A lower bound from overlapping impurity models for a 12-site piece of the triangular lattice in the Hubbard model

The sites, with one orbital each, lie on a triangular grid:

 1   2
   3   4       5
     6   7   8   9
  10  11
    12

The 19 nearest-neighbour bonds are 1–2–3–4, 6–7–8–9, 10–11–12, 1–3, 2–4, 3–6, 4–6, 4–7, 5–8, 5–9, 6–10, 6–11, 7–11 and 10–12. The Hamiltonian is H = −t Σ hᵢⱼ + U Σ nᵢ↑nᵢ↓, where hᵢⱼ = Σσ (c†ᵢσ cⱼσ + h.c.) hops along a bond. Here t = 1 and U = 2, so energies are in units of t.

We bound E₀, the lowest energy of this finite lattice model with 10 electrons, by writing H as small impurity models plus free electrons.

Bounds are rounded outwards (lower ones down, upper ones up). Gaps and their percentages come from the printed numbers.

The one-electron levels are −3.658, −2.347, −2.094, −0.956, 0.101, 0.375, 1 (three times), 1.426, 2 and 2.152, so 10 free electrons close a shell below a gap of 0.274. The best determinant found, which breaks spin symmetry with |n↑ − n↓| up to 0.50, gives −13.724 and a Lanczos vector of spin 0 over 627,264 determinants gives E₀ ≤ −14.322. The difference, 0.598, serves as the correlation energy.

Let P be the spin-summed density matrix of free electrons at a temperature τ. For τ = 0.7, the best of seven tried for single sites, the chemical potential is −0.17 and the occupations, each rounded from its full value, are 1.99, 1.91, 1.88, 1.51, 0.81, 0.63, 0.31 (×3), 0.18, 0.09 and 0.07. In P, site i is tied to just one other orbital, its bath fᵢ ∝ Σ Pᵢⱼcⱼ over j ≠ i. Since 2n↑n↓ = (n − 1)² + (n − 1), we take from H, for each site, the two-orbital piece (nᵢ − 1)² − vΣσ(c†ᵢσfᵢσ + h.c.) + a(nᵢ − 1) + b(Σσ f†ᵢσfᵢσ − 1), with fᵢ normalized. What remains has no interaction, and the lowest energies of all the parts add up to a lower bound, although the fᵢ overlap. A piece's lowest energy is taken over all electron numbers. Below, fᵢ is row i of 100P, rounded and without its smallest entries, for the first of the equivalent sites; v, a and b are tuned; and the slack is the piece's mean in the symmetry-averaged trial state less its bound.

sites | fᵢ ∝ | v | a | b | energy ≥ | slack
1 | 46c₂ + 42c₃ − 10c₇ − 6c₆ − 4c₄ + 3c₁₂ | 0.35 | 0.02 | −0.28 | −0.3744 | 0.104
2 | 46c₁ + 43c₃ + 35c₄ − 7c₁₁ − 6c₇ − 5c₆ − 4c₁₀ + 3c₁₂ | 0.45 | 0.1 | −0.47 | −0.5899 | 0.090
3 | 43c₂ + 42c₁ + 37c₄ + 32c₆ − 6c₁₁ − 5c₇ − 5c₈ − 5c₁₂ | 0.54 | 0.08 | −0.62 | −0.7771 | 0.093
4 | 37c₃ + 36c₆ + 36c₇ + 35c₂ − 10c₁₂ − 8c₁₀ − 4c₁ − 4c₁₁ − 3c₅ − 3c₉ | 0.42 | 0.12 | −0.42 | −0.5278 | 0.137
5, 9 | 52c₉ + 48c₈ − 3c₄ − 3c₆ − 3c₁₁ | 0.46 | 0.1 | −0.49 | −0.6135 | 0.050
6 | 36c₄ + 36c₇ + 34c₁₁ + 33c₁₀ + 32c₃ − 6c₁ − 5c₂ − 3c₅ − 3c₉ − 3c₁₂ | 0.47 | 0.01 | −0.47 | −0.6067 | 0.125
7 | 39c₈ + 36c₄ + 36c₆ + 34c₁₁ − 10c₁ − 7c₁₀ − 7c₁₂ − 6c₂ − 5c₃ | 0.44 | −0.24 | −0.36 | −0.5146 | 0.105
8 | 48c₅ + 48c₉ + 39c₇ − 6c₁₀ − 5c₃ − 3c₁₂ | 0.44 | 0.05 | −0.42 | −0.5502 | 0.096
10 | 47c₁₂ + 43c₁₁ + 33c₆ − 8c₄ − 7c₇ − 6c₈ − 4c₂ | 0.43 | 0.11 | −0.43 | −0.5453 | 0.085
11 | 43c₁₀ + 43c₁₂ + 34c₆ + 34c₇ − 7c₂ − 6c₃ − 4c₄ − 3c₅ − 3c₉ | 0.48 | 0.13 | −0.54 | −0.6682 | 0.094
12 | 47c₁₀ + 43c₁₁ − 10c₄ − 7c₇ − 5c₃ + 3c₁ + 3c₂ − 3c₆ − 3c₈ | 0.38 | 0.06 | −0.35 | −0.4459 | 0.112

The 12 pieces add up to at least −6.8271. H's one-body matrix less theirs has eigenvalues e = −1.177, −0.105, 0.038, 0.064, 0.107, 0.110, 0.489, 0.511, 0.514, 0.933, 1.493 and 1.724, and the remainder is Σ e(n − 1) over those orbitals, plus (U/2)(10 − 12) = −2. With 10 electrons Σ e(n − 1) is at least −6.848, so E₀ ≥ −2 − 6.848 − 6.8271 = −15.6751. The 12 pieces' slacks add up to 1.141, which is 84% of the 1.3531 between this and the upper bound. The pieces take so much hopping that the gap at the Fermi level shrinks from 0.274 to almost nothing in the remainder.

With P unrounded, τ sets how far the baths reach. A piece can also be a bond with its baths (orthogonalized to it and each other), any one-body terms and tuned shares of U. Each bound is found and verified in about 0.2 s for sites and 1.8 s for bonds, and gaps are shares of the correlation energy.

τ | neighbours' share of Σ Pᵢⱼ², i ≠ j | E₀ ≥ from 12 sites | gap | E₀ ≥ from 19 bonds | gap
0.1 | 87% | −16.015 | 283% | −14.867 | 91%
0.2 | 90% | −15.790 | 245% | −14.962 | 107%
0.3 | 92% | −15.707 | 232% | −14.953 | 106%
0.5 | 95% | −15.660 | 224% | −14.907 | 98%
0.7 | 97% | −15.617 | 217% | −14.884 | 94%
1 | 99% | −15.621 | 217% | −14.904 | 97%
2 | 99.9% | −15.737 | 237% | −14.978 | 110%

Without baths, the bounds and gaps are −17.837 (588%) for sites, −16.948 (439%) for bonds and −16.067 (292%) for triples. At best, −14.867 ≤ E₀ ≤ −14.322. At other U, the best of those temperatures give:

U | best determinant | E₀ ≤ | τ | E₀ ≥ from sites | gap | τ | E₀ ≥ from bonds | gap
0.5 | −16.8386 | −16.8816 | 0.1 | −17.1211 | 557% | 0.3 | −16.9642 | 192%
1 | −15.775 | −15.945 | 0.5 | −16.574 | 370% | 0.1 | −16.167 | 131%
4 | −10.252 | −11.949 | 1 | −14.424 | 146% | 1 | −13.098 | 68%
8 | −7.115 | −9.464 | 1 | −13.323 | 164% | 2 | −11.237 | 75%